Weighted clusters for the SU(4) Heisenberg model on the bilayer Lieb lattice, J = (1, 1, 1)

SU(4) spins, each with four colours, sit on the infinite bilayer Lieb lattice. Its 2D cell has six sites (A1, A2, B1 to B4), and B1(0,1) is B1 shifted by (0,1) cells. Each cell's eleven bonds form three symmetry classes:
class 1, J₁ = 1: A1–B1, A1–B1(0,1), A1–B3, A1–B3(−1,0), A2–B2, A2–B2(0,1), A2–B4, A2–B4(−1,0) (in a layer, making separate nets)
class 2, J₂ = 1: A1–A2 (rungs, making dimers)
class 3, J₃ = 1: B1–B2, B3–B4 (rungs, making dimers)
H = Σ J Pᵢⱼ counts each bond once. Pᵢⱼ swaps two sites' colours. Bound the ground-state energy per site, e.

Bounds are rounded outwards (lower ones down, upper ones up). Unless stated otherwise, gaps and percentages come from the printed numbers.

Let p₁, p₂, p₃ be the means of ⟨P⟩ over each class. Then e = (4/3)p₁ + (1/6)p₂ + (1/3)p₃. The contents of Young diagrams with at most four rows show p₃ ≥ −1 on a bond, 4p₁ ≥ −3 on a four-arm star (A1, B1, B3, B1(0,1), B3(−1,0)) and 4p₁ + p₂ ≥ −3 on a five-arm star (A1, A2, B1, B3, B1(0,1), B3(−1,0)). Multiplying by 1/3, 1/6 and 1/6 and summing gives e ≥ −1.3334.

Any state bounds e from above. These repeat a unit along the given cell vectors, perhaps with commuting or disjoint gates on top, so that interval arithmetic can evaluate them on the infinite lattice.
optimized unit | repeated by | e ≤
six unentangled spins | (1,0) (0,1) | 10⁻⁶
three 8-site clusters | (2,−2) (1,1) | −0.7468
three 8-site clusters joined by eight 2-site gates | (2,0) (1,−2) | −0.7843

For Anderson's cluster bound, spread one cell's total couplings, 8 for p₁, 1 for p₂ and 2 for p₃, over the matching terms in a cluster, to make an operator W. Averaged over its symmetry copies, ⟨W⟩ = 6e in the ground state, so e ≥ λ/6 for its lowest eigenvalue λ. The weights can be tuned, and other terms added with weights that cancel over equivalent places, since neither changes that average. These are four of 24 clusters tried with tuned weights, each the best trade-off of bound and simplicity in its size range, except II, picked as a weaker contrast:
I, B1 with its three neighbours and two further sites: B1, A1(0,−1), A1, B2, A2(0,−1), B1(0,−1)
II, a square with two of its eight neighbours: A1, A2, B2, B1, B1(0,1), B2(0,1)
III, A1 with its five neighbours and two further sites: A1, B1, B1(0,1), B3, B3(−1,0), A2, B4, B4(−1,0)
IV, A1 with its five neighbours and four further sites: A1, B1, B1(0,1), B3, B3(−1,0), A2, B2, B4, B4(−1,0), A1(0,−1)

The table has certified lower bounds on e, with the number of free weights in brackets. The gap is from a row's best bound to the best trial state's energy, relative to 1.2426, that state's depth below the infinite-temperature energy 11/24.
cluster | sites | bonds by class | equal weights | tuned weights | added pair terms | added three-site terms | gap | seconds
I | 6 | 4+1+1 | −1.3749 | −1.3646 (3) | −1.3617 (6) | −1.3609 (12) | 46% | 0.2
II | 6 | 4+1+2 | −1.3881 | none free | none free | none free | 49% | <0.1
III | 8 | 6+1+2 | −1.2840 | −1.1383 (2) | −1.1231 (6) | −1.1069 (18) | 26% | 0.8
IV | 10 | 8+1+3 | −1.1806 | −1.0826 (6) | −1.0462 (18) | not run | 21% | 8
On IV, tuned weights close 25% of the gap from −1.1806 and added pair terms 9.2%.

Number the sites of IV from 1 to 10. Each row's terms share its weight evenly.
for | terms | equal weight | mean in a ground state of that W | tuned weight
p₁ | 1–2 | 1 | −0.151 | 2.3
p₁ | 1–3 | 1 | −0.904 | 1.1
p₁ | 1–4, 1–5 | 2 | −0.801 | 2.9
p₁ | 2–10 | 1 | −0.940 | 0.6
p₁ | 6–7 | 1 | −0.789 | 0.5
p₁ | 6–8, 6–9 | 2 | −0.832 | 0.6
p₂ | 1–6 | 1 | −0.017 | 1
p₃ | 2–7 | 2/3 | −0.495 | 0.8
p₃ | 4–8, 5–9 | 4/3 | −0.515 | 1.2
Equal weights let p₁ be −0.940 on 2–10 but −0.151 on the equivalent 1–2. Tuning gives these two terms the weights 0.60 and 2.3, and both means become −0.629 in a mixture of the tuned W's lowest states. For the Young diagrams [3,3,2,2], [4,2,2,2], [3,3,3,1], [4,3,2,1], [5,2,2,1], W's lowest levels are −6.4986, −6.4968, −6.4965, −6.3986, −6.2025, and no other sector goes below the least of them. With these rounded weights, interval Cholesky factorization proves W ≥ −6.4986, so e ≥ −1.0831. The table's −1.0826 comes from a separate certificate, with the weights tuned to seven decimals.

That optimum still tells apart operators that the lattice makes equivalent. Added terms equalize the sets (a), (b) and (c) in turn, each the best of up to four tried, using nine of the twelve further free weights.
set | added terms | mean just before its turn | weight
(a) | P on 1–7 | 0.173 | −0.092
(a) | P on 1–8, 1–9 | 0.203 | 0.501
(a) | P on 2–6 | −0.002 | 0.021
(a) | P on 3–6 | 0.530 | 0.001
(a) | P on 4–6, 5–6 | 0.088 | −0.027
(a) | P on 7–10 | −0.484 | −0.404
(b) | P on 2–4, 2–5 | −0.092 | 0.188
(b) | P on 3–4, 3–5 | −0.306 | −0.152
(b) | P on 7–8, 7–9 | −0.094 | −0.036
(c) | P on 2–8, 2–9 | 0.358 | 0.124
(c) | P on 3–8, 3–9 | 0.130 | −0.101
(c) | P on 4–7, 5–7 | 0.282 | −0.023
The nine earlier weights are now 2.22, 1.418, 2.494, 1.268, 0.275, 0.325, 1, 1.455, 0.545. With this rounding, W ≥ −6.2873, so e ≥ −1.0479, a gain of 0.0352. With unrounded weights, the three steps bring 85%, 10% and 5% of the gain. The table's −1.0462 comes from a separate certificate, with all 18 free weights tuned to seven decimals.

The best lower bound is the table's entry for IV with added pair terms, whose certificate isn't printed. So −1.0462 ≤ e ≤ −0.7843, which is 0.7843 to 1.0462 below the unentangled state's 0.
uncertified mean | optimum of cluster IV | best trial state | difference × coefficient in e
p₁ | −0.6092 | −0.2531 | 0.4748
p₂ | −0.2078 | −0.8465 | −0.1065
p₃ | −0.5978 | −0.9171 | −0.1064
The last column adds up to 0.2619, which is cluster IV's gap.

Retuning cluster III, without added terms, at other values of J₃ gives these bounds, beside its uncertified means:
J₃ | e ≥ | p₁ | p₂ | p₃
0.25 | −0.9988 | −0.73 | −0.01 | −0.32
0.5 | −1.0333 | −0.71 | −0.04 | −0.50
0.75 | −1.0811 | −0.68 | −0.09 | −0.64
1.25 | −1.2019 | −0.63 | −0.16 | −0.79
1.5 | −1.2700 | −0.61 | −0.19 | −0.84
2 | −1.4149 | −0.59 | −0.23 | −0.89
Used as a trial state at another J₃, the original ground state has energy e + ((1/3)p₃)(J₃ − 1), which can't be below that row's bound. Since e ≤ −0.7843, J₃ = 0.25 gives p₃ ≤ (−0.9988 + 0.7843)/(−0.25) ≤ 0.858.